Vibrational levels v = 0 to 3 of ¹¹⁵In¹³C

The ⁴Σ⁻ state of ¹¹⁵In¹³C, not rotating and with electron spin ignored, is modelled in cm⁻¹ on the whole line by

H = −2.439 d²/dx² + V, V = 22830y² − 1200y³ + 1600y⁴ − 500y⁵, y = 1 − e⁻ˣ < 1.

Here x = 1.3(r − 2.201) for a bond length r in Å, and the reduced mass 11.681 u gives the kinetic coefficient K = 2.439. V was fitted to CCSD(T)/def2-TZVPP energies from 1.94 to 2.71 Å (rms error 2 cm⁻¹ about its unrounded minimum) and made to keep a single well outside that range; the rounded numbers define H.

Enclose the eigenvalues E₀ < … < E₃. Could a single Morse curve have these 4 levels? All claims are about this model, not about experiment.

Bounds, including derived ones and any figure marked "at least", are rounded outwards (lower ones down, upper ones up). Unless stated otherwise, widths and differences come from the printed numbers.

A lower bound on E₃ from a trial function needs one on E₄ first. The Morse curve M = 22600(y − 0.0005)² − 1 lies under V, since V − M ≈ 0.9943 + 22.6y + 230y² − 1200y³ + 1600y⁴ − 500y⁵ is never negative for y ≤ 1 (Sturm's theorem). Its levels, 469.3242(v + ½) − 2.439(v + ½)² − 1, are lower bounds by the min–max principle: E₀ ≥ 233.0, E₁ ≥ 697.4, E₂ ≥ 1157.0, E₃ ≥ 1611.7 and E₄ ≥ 2061.5.

As trial functions take φ_v = exp(−(96.39 − v)x − 97e⁻ˣ) L_v^(192.78 − 2v)(194e⁻ˣ), with L a Laguerre polynomial. They are the eigenfunctions of a Morse curve close to 22949(y − 0.00113)², and their mean energies ε and variances σ² are rational. Kato's inequalities, ε − σ²/(β − ε) ≤ E_v ≤ ε + σ²/(ε − α) for E_(v−1) ≤ α < ε < β ≤ E_(v+1), pass each level's best bound so far to its neighbour. Going down, the first step is 1622.6020 − 41.07/(2061.5 − 1622.6020) for E₃. Going up from E₀ ≤ 235.466, the first step is 702.6109 + 12.82/467.1449 for E₁.

v | ε | σ² | lower | upper
0 | 235.4651 | 7.065 | 235.449 | 235.466
1 | 702.6109 | 12.82 | 702.583 | 702.639
2 | 1164.9929 | 16.63 | 1164.956 | 1165.029
3 | 1622.6020 | 41.07 | 1622.508 | 1622.692

Lehmann's method uses all functions at once: if (H − λ)(H − 2061.5) is negative on a j-dimensional space, at least j levels lie between λ and 2061.5, and as at most 4 lie below that, E_(4−j) > λ. Take exp(−(93.39 + k)x − 97e⁻ˣ) for k = 0, …, N − 1, which span φ₀ to φ₃ at N = 4. With Ritz values from above, the widths, in parts per million of the fundamental (467.2 cm⁻¹), are as follows. The first row is the table above, and the others are taken before rounding. Only the first row's time includes optimizing the exponents.

functions | E₀ | E₁ | E₂ | E₃ | time
one each | 36 | 120 | 160 | 390 | 400 ms
N = 4 | 0.49 | 7.5 | 33 | 190 | 6 ms
N = 8 | <0.001 | <0.001 | 0.0018 | 0.011 | 8 ms
N = 12 | <0.001 | <0.001 | <0.001 | <0.001 | 10 ms

Combining the same 4 functions divides the width by 73 for E₀, and by 2.1 for E₃. For v = 1, ε is provably below E_v (by 0.0032), so the mean alone would have been a false upper bound. The best of these enclosures for ¹¹⁵In¹³C, rounded outwards, are:

v | E_v | E_v − 2E_(v−1) + E_(v−2)
0 | [235.45242, 235.45243] | –
1 | [702.61409, 702.61410] | –
2 | [1164.98718, 1164.98719] | [−4.78860, −4.78856]
3 | [1622.56311, 1622.56312] | [−4.79718, −4.79714]

A Morse spectrum has equal second differences, so these levels are not one. Extrapolating it from the lowest three gives 3E₂ − 3E₁ + E₀ for v = 3. That lies in [1622.57166, 1622.57173], and is too high by at least 0.0085 cm⁻¹.

Gaps and ratios use the printed bounds unless stated. Intermediate decimals and uncertified values are each rounded from full precision.